Temple's bound by hand for the lowest Pᵉ level of charges −2, −3, +9 with masses 8, 1, ∞

Particles 1, 2 and 3 have charges −2, −3, +9 and masses 8, 1, ∞, and move in continuous space. With ħ = 1,
H = p₁²/16 + p₂²/2 − 18/r₁ − 27/r₂ + 6/r₁₂,
where r₁ and r₂ are measured from particle 3.
The Pᵉ sector has L = 1 and even parity. It has no s orbitals, so its continuum starts at E∞ = −324, the 2p energy of the pair (1, 3). Enclose its lowest level E₁ with a single exponential, relative to the binding energy B = E∞ − E₁.

Bounds are rounded outwards (lower ones down, upper ones up). Gaps and the final percentages come from the printed numbers.

The next level. Removing the positive term 6/r₁₂ lowers the first levels to −415.125 (2p2p), −364.5 (2p3p) and −346.781… (2p4p). On 2p2p and 2p3p, r₁₂ has the matrix D ≈ [0.1890, −0.06462; −0.06462, 0.4647], and by Cauchy–Schwarz 1/r₁₂ is at least the operator that is D⁻¹ on them and 0 elsewhere (Bazley's projection). Adding 6D⁻¹ to their energies gives [−381.794, 4.635; 4.635, −350.944], with eigenvalues −382.48 and −350.26. 2p4p and the higher states stay put, so, rounding down, E₂ ≥ −350.3. With no level in between, (H − E₁)(H + 350.3) ≥ 0, which is Temple's E₁ ≥ ⟨H⟩ − σ²/(−350.3 − ⟨H⟩) for a state with ⟨H⟩ < −350.3 and variance σ².

An uncorrelated function. Take φ = A exp(−72r₁ − 10.5r₂), with wⱼ = xⱼ + iyⱼ, A = w₁z₂ − z₁w₂ and θᵢ the angle at particle i:
Hφ/φ = −379.125 − 6/r₂ + 6/r₁₂.
Here ⟨1/r₂⟩ = 5.25 and ⟨1/r₁₂⟩ ≈ 5.1473, so ⟨H⟩ ≈ −379.1250 − 31.5000 + 30.8838 = −379.7412, which rounds up to −379.741. Also ⟨1/r₁₂²⟩ ≈ 34.816, ⟨1/r₂²⟩ = 36.75 and ⟨1/(r₂r₁₂)⟩ ≈ 35.165. The covariances of 1/r₂ and 1/r₁₂ are
[9.188, 8.142; 8.142, 8.321].
Weighted by the coefficients in Hφ/φ, the diagonal gives 330.77 + 299.56 and the cross terms −586.22, so σ² ≈ 44.11. Subtracting 44.11/29.441 gives −381.240 ≤ E₁ ≤ −379.741.

A correlated function. Take φ = A exp(−72r₁ − 11.5r₂ + 0.85r₁₂):
Hφ/φ ≈ −390.53141 − 4/r₂ + 4.0875/r₁₂ + 7.65 cos θ₁ + 9.775 cos θ₂.
Here ⟨1/r₂⟩ ≈ 5.33355, ⟨1/r₁₂⟩ ≈ 5.20929, ⟨cos θ₁⟩ ≈ 0.156508 and ⟨cos θ₂⟩ ≈ 0.979876, so ⟨H⟩ ≈ −390.53141 − 21.33420 + 21.29297 + 1.19729 + 9.57829 = −379.79706, which rounds up to −379.797. The covariances of 1/r₂, 1/r₁₂, cos θ₁ and cos θ₂ are
[9.53, 8.35, 0.232, −0.0821; 8.35, 8.47, −0.0120, −0.0749; 0.232, −0.0120, 0.196, −0.00208; −0.0821, −0.0749, −0.00208, 0.00182].
Weighted by the coefficients in Hφ/φ, the diagonal gives 152.480 + 141.514 + 11.470 + 0.174 and the cross terms −287.870, so σ² ≈ 17.77. Subtracting 17.77/29.497 gives −380.400 ≤ E₁ ≤ −379.797.

For scale, a separate calculation with 111 Hylleraas terms gives −379.821150 ≤ E₁ ≤ −379.821124, whose upper end gives B ≈ 55.8. These are several choices of exp(−αr₁ − βr₂ + γr₁₂), some tuned on a coarse grid:
choice | α, β, γ | E₁ ≤ | σ² | E₁ ≥ | gap/B
hydrogenic | 72, 13.5, 0 | −375.882 | 471 | −394.3 | 0.33
tuned for ⟨H⟩ at γ = 0 | 72, 10.5, 0 | −379.741 | 44.11 | −381.240 | 0.027
tuned for Temple at γ = 0 | 72, 10.5, 0 | −379.741 | 44.11 | −381.240 | 0.027
tuned for ⟨H⟩ | 72, 11.5, 0.8 | −379.797 | 17.76 | −380.400 | 0.011
tuned for Temple | 72, 11.5, 0.85 | −379.797 | 17.77 | −380.400 | 0.011
exact cusps | 72, 13.5, 8/3 | −379.469 | 110.3 | −383.26 | 0.068

One more term, ψ = (1 + t f) A exp(−72r₁ − 11.5r₂ + 0.85r₁₂), with t chosen for the lower bound:
f | t | E₁ ≤ | σ² | E₁ ≥ | gap/B
r₁₂² | −0.46 | −379.773 | 16.92 | −380.348 | 0.010
r₁r₂ cos θ₃ | 1.4 | −379.805 | 14.91 | −380.311 | 0.0091
r₂ | −0.16 | −379.786 | 17.5 | −380.380 | 0.011
The table leaves out f = r₁₂, (r₁ − r₂)², r₁r₂, r₁, r₂² and (r₁₂ − r₂), each of which removes under 3% of the lower bound's error. For f = r₁r₂ cos θ₃, in Lehmann's form, E₁ ≥ −350.3 + ‖(H + 350.3)ψ‖²/⟨ψ|H + 350.3|ψ⟩ ≈ −350.3 − (887.85 − 3.4848t + 1.1460t²)/(29.497 + 0.0059480t − 0.0042923t²), which at t = 1.4 is at least −380.311.

Measured from −379.821124, that function's upper bound is 0.029% of B higher and its lower bound 0.88% lower, against 63% without repulsion. Bazley's small matrix itself gives E₁ ≥ −382.5, which is 4.8% lower.